Bottom of the lowest band, from local energies, in a hexagonal lattice with space group P3̄1c

A particle in the infinite continuum has H = −∇² + V, where

V = C₁
C₁ = cos(3x − 2y + z) − cos(3x − y + z) − cos(2x − 3y − z) + cos(2x + y − z) + cos(x − 3y − z) − cos(x + 2y − z)

The coordinates are the phases bᵢ·r of the cell's reciprocal basis, so ∇² = ∂x² + ∂x∂y + ∂y² + 1.5∂z², with energies in units of ħ²b₁²/2m. Reciprocal vectors G = (h, j, l) have integer entries, and |G|² = h² + hj + j² + 1.5l². Bound the least energy E₀, which is measured from V's mean.

Bounds and percentage ranges are rounded outwards (lower limits down, upper ones up). Percentages come from the printed numbers.

Term by term V ≥ −(1×6) = −6, and subdividing the cell proves V ≥ v = −5.2. To improve on E₀ ≥ −5.2, write H = (∇ + ∇S)†·(∇ + ∇S) + ε, with S real and periodic. Here ε = V + ∇²S − |∇S|² is the local energy of exp(−S). The first term is nonnegative and annihilates exp(−S), so min ε ≤ E₀ ≤ max ε (Barta).

Build S from C₁. Each symmetrized wave C below has −∇²C = tC, so its coefficient in ∇Cᵢ·∇Cⱼ is that in CᵢCⱼ times (tᵢ + tⱼ − t)/2.

wave | t | size at most
C₁ | 8.5 | 6
C₂ = cos x + cos y + cos(x − y) | 1 | 3
C₃ = cos(2x − y − 2z) + cos(x − 2y + 2z) + cos(x + y + 2z) | 9 | 3
C₄ = cos(3x − 2y − 2z) + cos(3x − y − 2z) + cos(2x − 3y + 2z) + cos(2x + y + 2z) + cos(x − 3y + 2z) + cos(x + 2y + 2z) | 13 | 6
C₅ = cos 4x + cos 4y + cos(4x − 4y) | 16 | 3
C₆ = cos(4x − 2y − 2z) + cos(2x − 4y + 2z) + cos(2x + 2y + 2z) | 18 | 3
C₇ = cos(5x − 4y) + cos(5x − y) + cos(4x − 5y) + cos(4x + y) + cos(x − 5y) + cos(x + 4y) | 21 | 6
C₈ = cos 5x + cos 5y + cos(5x − 5y) | 25 | 3
C₉ = cos(6x − 3y + 2z) + cos(3x − 6y − 2z) + cos(3x + 3y − 2z) | 33 | 3
C₁₀ = cos(6x − 4y + 2z) + cos(6x − 2y + 2z) + cos(4x − 6y − 2z) + cos(4x + 2y − 2z) + cos(2x − 6y − 2z) + cos(2x + 4y − 2z) | 34 | 6

C₁² = 3 − C₂ − C₃ + C₄ − C₅ − C₆ + C₇ − C₈ − C₉ + (1/2) C₁₀, so |∇C₁|² = 51/2 − 8 C₂ − 4 C₃ + 2 C₄ − (1/2) C₅ + (1/2) C₆ − 2 C₇ + 4 C₈ + 8 C₉ − (17/4) C₁₀

For S = s₁C₁, ε has mean −25.5 s₁², and its terms include C₁ times 1 − 8.5 s₁.

The coefficient 2/17 would make ∇²S cancel V. Tuned for a term-by-term estimate, S = 0.11 C₁ gives
ε = −0.30855 + 0.065 C₁ + 0.0968 C₂ + 0.0484 C₃ − 0.0242 C₄ + 0.00605 C₅ − 0.00605 C₆ + 0.0242 C₇ − 0.0484 C₈ − 0.0968 C₉ + 0.051425 C₁₀.
The waves add up to at most 1.8965 in size, so E₀ ≥ −2.206.

Tuned for the true minimum, S = 0.1 C₁ gives
ε = −0.255 + 0.15 C₁ + 0.08 C₂ + 0.04 C₃ − 0.02 C₄ + 0.005 C₅ − 0.005 C₆ + 0.02 C₇ − 0.04 C₈ − 0.08 C₉ + 0.0425 C₁₀.
Subdivision proves −1.110 ≤ ε ≤ 0.78 everywhere.

Since min ε is concave in S, it can be maximized numerically, and then proved by subdivision. The listed waves join S in order of their terms' sizes in the last ε above. The shortfall is measured from the upper end of −0.368 ≤ E₀ ≤ −0.367, which Ritz's method and a Schur complement give in 456 fully symmetric functions (the ground state is positive, so it has that symmetry).

waves in S | rounded coefficient of C₁ | E₀ ≥ | relative shortfall | time
C₁ | 0.10 | −1.100 | 200% | 50 ms
+ C₂, C₁₀ | 0.11 | −0.809 | 120% | 0.8 s
+ C₃, C₄, C₉ | 0.11 | −0.645 | 76% | 2.6 s
+ C₅, C₆, C₇, C₈ | 0.11 | −0.519 | 41% | 0.8 s

Add one wave to C₁ and optimize again, for six of the nine others. C₂ with a rounded coefficient of 0.13 gives E₀ ≥ −1.000 (removing 14% of the shortfall), C₃ with 0.012 gives −0.928 (23%), C₄ with −0.0094 gives −0.944 (21%), C₇ with 0.0029 gives −0.977 (17%), C₉ with −0.0056 gives −0.930 (23%) and C₁₀ with 0.0030 gives −0.827 (37%).

Second-order perturbation theory gives −1²×3/8.5 ≈ −0.35294, which is provably too high, by 3.8% to 4.1% of |E₀|.